Periodic minorants for the fluxonium potential φ² − 6 cos φ

A Josephson junction shunted by an inductor, at zero flux, has H = 4n² + V in units of its charging energy, with V = φ² − 6 cos φ. Here n = −i d/dφ, and φ runs over the whole line. Bound the two lowest levels, E₀ and E₁.

Bounds, including those on π² and E₁ − E₀, are rounded outwards (lower ones down, upper ones up). Gaps come from the printed numbers.

Replacing the cosine by −6 leaves an oscillator of frequency 4, so E₀ ≥ −4.00 and E₁ ≥ 0. To do better, take a whole number M, put z = cos(φ/M), and keep the first J of the positive terms in φ² = M²[2(1 − z) + (1/3)(1 − z)² + (4/45)(1 − z)³ + …], for |φ| ≤ πM. Neumann cuts at ±πM only lower the levels, so in each parity the lesser of the inner level and the least V outside is a lower bound. With M = 2, V > 33.2 outside, as π² > 9.8, and J = 1 gives V ≥ −12z² − 8z + 14 inside. The inner problem's lowest even and odd states ψ have the sign of a factor G, so μₜ = ∫zᵗGψ dφ are moments of a positive measure (Handy and Bessis). Write (H − E)Gh(z) = GR, with primes for d/dz. Then ∫GRψ dφ = 0 is their recursion.
For E₀, with G = 1 and μ₀ = 1:
  R = (z² − 1)h″ + zh′ + (−12z² − 8z + 14 − E)h
  −12μₜ₊₂ − 8μₜ₊₁ + [(t² + 14) − E]μₜ − t(t − 1)μₜ₋₂ = 0
  μ₂ = (14 − E − 8μ₁)/12
  μ₃ = (−28 + 2E + 61μ₁ − 3Eμ₁)/36
  μ₄ = (908 − 112E + 3E² − 920μ₁ + 48Eμ₁)/432
At E = −2.5,
  h = z⁴ − z³ + 0.7z² − 0.2z + 0.124
  h′ = 4z³ − 3z² + 1.4z − 0.2
  h″ = 12z² − 6z + 1.4
  R = −12z⁶ + 4z⁵ + 32.1z⁴ − 28.7z³ + 2.462z² + 1.508z + 0.646
R is positive for −1 < z < 1. As h > 0 too, the local energy E + R/h exceeds E, and E₀ > −2.5 (Barta).
For E₁, with G = sin(φ/4) and μ₀ = 1:
  R = (z² − 1)h″ + (2z + 1)h′ + (−12z² − 8z + 14.25 − E)h
  −12μₜ₊₂ − 8μₜ₊₁ + [0.25(4t² + 4t + 57) − E]μₜ + tμₜ₋₁ − t(t − 1)μₜ₋₂ = 0
  μ₂ = (57 − 4E − 32μ₁)/48
  μ₃ = (−102 + 8E + 259μ₁ − 12Eμ₁)/144
  μ₄ = (15963 − 1912E + 48E² − 14912μ₁ + 768Eμ₁)/6912
At E = 4.7,
  h = z⁶ + z⁵ + 0.6z⁴ + z³ + 1.3z² + 0.44z + 0.23
  h′ = 6z⁵ + 5z⁴ + 2.4z³ + 3z² + 2.6z + 0.44
  h″ = 30z⁴ + 20z³ + 7.2z² + 6z + 2.6
  R = −12z⁸ − 20z⁷ + 36.35z⁶ + 28.75z⁵ − 30.87z⁴ − 11.73z³ + 9.735z² − 0.158z + 0.0365
R is positive for −1 < z < 1, with minimum 0.022 at z ≈ 0.675. Also h > 0, so E₁ > 4.7.

The table has the best bounds found for other M and J too, each with an exactly checked h. Diagonalization guides the choice of M, E and the highest moment, and the times leave out the lower orders run first. The gap is from E₀'s lower bound to its best upper bound, which is given below, relative to E₁ − E₀ ≈ 7.20.

M | J | highest moment in either parity | E₀ ≥ | E₁ ≥ | gap | seconds
2 | 1 | 12 | −2.213 | 4.88 | 0.0028 | 0.2
2 | 2 | 16 | −2.1944 | 4.986 | 2.6×10⁻⁴ | 0.2
3 | 1 | 20 | −2.2015 | 4.949 | 0.0012 | 0.3
3 | 3 | 20 | −2.192538 | 5.00263 | 4.1×10⁻⁶ | 0.4
4 | 4 | 32 | −2.1925097 | 5.0030102 | 1.4×10⁻⁷ | 0.9
5 | 8 | 32 | −2.19250885 | 5.0030133 | 2.6×10⁻⁸ | 2

For M = 3 and J = 3 the potential is −24.8z³ + 5.4z² − 8.4z + 21.8. Moments up to z⁴, z⁸, z¹², z¹⁶ and z²⁰ give E₀ ≥ −5.8, −2.47, −2.1991, −2.19262 and −2.192538.

From above, a Gaussian of variance v, and φ times it, have the energies
  1/v + v − 6 exp(−0.5v)
  3/v + 3v − 6(1 − v) exp(−0.5v)

oscillator states of each parity | v | E₀ ≤ | E₁ ≤
1 | 0.5 | −2.172 | 5.17
4 | 0.5 | −2.192483 | 5.00367
12 | 0.5 | −2.19250866 | 5.0030164
45 | 0.4 | −2.19250866 | 5.0030164

So the best bounds put the transition energy E₁ − E₀ in [7.19552196, 7.19552525].